A donor with three different masses

The masses along x, y and z are 1, 5/3 and 2.5. In effective atomic units H = ½p_x² + 0.3p_y² + 0.2p_z² − 1/r. Enclose E, the second level with even parity under x → −x, odd parity under y → −y and odd parity under z → −z, in the 3D continuum.

Bounds are rounded outwards (lower ones down, upper ones up). Gaps and percentages come from the printed numbers.

Lowering every inverse mass to 0.4 leaves a Coulomb level with n = 4, so E ≥ −1/(2·0.4·4²) ≥ −0.07813.

To prove E ≥ ε, show that H − ε has at most one negative eigenvalue. For a share t of the kinetic energy, write H − ε = [t(p² + λ²)/2 − 1/r] + W. The bracket is diagonal in the Sturmians, which are Coulomb functions with the common exponent λ and ⟨1/r⟩ = 1. Its entries are tλn − 1, with n = radial nodes + ℓ + 1, so only the first few are negative. W is a sum of squares ‖Xψ‖². Projecting each Xψ on a few Sturmians can only lower it, and leaves a finite matrix (Bazley–Fox).

Take t = 0.4, λ = 0.55 and ε = −0.06051, so that W = 0.3p_x² + 0.1p_y² + 0.00001. Drop the last term, which is positive. Let c₁ to c₈ be ψ's coefficients on (nℓ, abs(m)) = (3d, 1), (4d, 1), (5d, 1), (5g, 3), (5g, 1), (6d, 1), (6g, 3), (6g, 1). The bracket is nonnegative on all others, and on these it gives
  −0.34c₁² − 0.12c₂² + 0.1c₃² + 0.1c₄² + 0.1c₅² + 0.32c₆² + 0.32c₇² + 0.32c₈².
Projected on n ≤ 5, the term in p_x² adds
  0.06875(c₁ + (2√6/15)c₂ − (√21/21)c₃ − √2 c₄ + (√14/7)c₅ − (√14/35)c₆ − (√5/5)c₇ + (√35/35)c₈)²
  + 0.06600(c₂ − (√21/14)c₆ − (√30/4)c₇ + (√210/28)c₈)².
The term in p_y² adds
  0.06967(c₁ + (17√6/114)c₂ − 0.1149c₃ + (25√2/76)c₄ + 0.5275c₅ − (2√14/133)c₆ + (5√5/76)c₇ + 0.1668c₈)²
  + 0.07382(c₂ + (9√14/119)c₃ − (√3/102)c₄ − (√21/238)c₅ − (4√21/119)c₆ + (5√30/68)c₇ + 0.4567c₈)²
  + 0.04992(c₃ − (√42/108)c₄ − (√6/36)c₅ + (√6/4)c₆ − (√105/54)c₇ − (√15/18)c₈)²
  + 0.03056(c₄ + (√10/10)c₇)²
  + 0.03056(c₅ + (√10/10)c₈)²
  + 0.02750(c₆)²
  + 0.02750(c₇)²
  + 0.02750(c₈)².
The sum has the diagonal −0.202, 0.0364, 0.160, 0.283, 0.170, 0.376, 0.503, 0.390. Eliminating c₈ down to c₁ gives the pivots 0.390, 0.500, 0.374, 0.168, 0.270, 0.156, 0.0076, −0.386. With only one negative pivot, E ≥ −0.06051.

Now every square is projected on n ≤ N + 1 and ℓ ≤ max ℓ + 1. The upper bound is Rayleigh–Ritz's on n ≤ N, with its own λ, and both are checked in interval arithmetic.
N | max ℓ | functions | λ | t | lower | upper | gap/binding | seconds, given λ
4 | 3 | 2 | 0.55 | 0.39 | −0.0594 | −0.0546 | 0.084 | 0.07
5 | 4 | 5 | 0.55 | 0.38 | −0.0588 | −0.0552 | 0.063 | 0.07
7 | 6 | 14 | 0.55 | 0.37 | −0.05730 | −0.05696 | 0.0060 | 0.08
9 | 8 | 30 | 0.55 | 0.37 | −0.057137 | −0.057085 | 9.1e-4 | 0.09
12 | 11 | 70 | 0.8 | 0.17 | −0.05710260 | −0.0571001 | 4.4e-5 | 0.1
16 | 12 | 154 | 0.8 | 0.17 | −0.05710179 | −0.057101643 | 2.6e-6 | 0.2
22 | 14 | 336 | 1 | 0.11 | −0.0571016574 | −0.0571016529 | 7.9e-8 | 0.4
The binding energy obeys 0.0571016529 ≤ −E ≤ 0.0571016574, and relative gaps use its lower end. The earlier lower bounds fall short of the best upper one by 37% (heaviest mass) and 6.0% (the worked projection).

At N = 12 and ε = −0.05710260, W = 0.415p_x² + 0.215p_y² + 0.115p_z² + 0.0027026. Without the term in p_x², the bound is −0.074; without p_y², the bound is −0.096; without p_z², the bound is −0.081.

Keeping only the lowest angular momenta, at N = 12 and the same λ, with t searched afresh:
max ℓ | its weight in ψ at N = 22 (uncertified) | lower | upper
2 | 0.96686 | −0.0641 | −0.0546
4 | 0.03170 | −0.05733 | −0.05692
6 | 0.00138 | −0.057112 | −0.057090
8 | 5.9e-5 | −0.0571030 | −0.0570998

The best Ritz function's moments (uncertified) are ⟨1/r⟩ ≈ 0.114, ⟨x²⟩ ≈ 26.1, ⟨y²⟩ ≈ 64.1, ⟨z²⟩ ≈ 59.5, ⟨p_x²⟩ ≈ 0.0187, ⟨p_y²⟩ ≈ 0.0815 and ⟨p_z²⟩ ≈ 0.117.

Other levels, bounded the same way:
sector | level | lower | upper | level − E ≥ | ≤
even in x, even in y, even in z | 1 | −0.788937 | −0.788837 | −0.731836 | −0.731735
even in x, even in y, odd in z | 1 | −0.234201 | −0.234199 | −0.177100 | −0.177097
even in x, odd in y, even in z | 1 | −0.200920 | −0.200899 | −0.143819 | −0.143797
even in x, odd in y, odd in z | 1 | −0.100421 | −0.100418 | −0.043320 | −0.043316

Varying the mass along z:
mass along z | binding at least | at most
0.75 | 0.034034 | 0.034035
1.75 | 0.049262 | 0.049263
2.5 | 0.057101 | 0.057102
3.5 | 0.065386 | 0.065387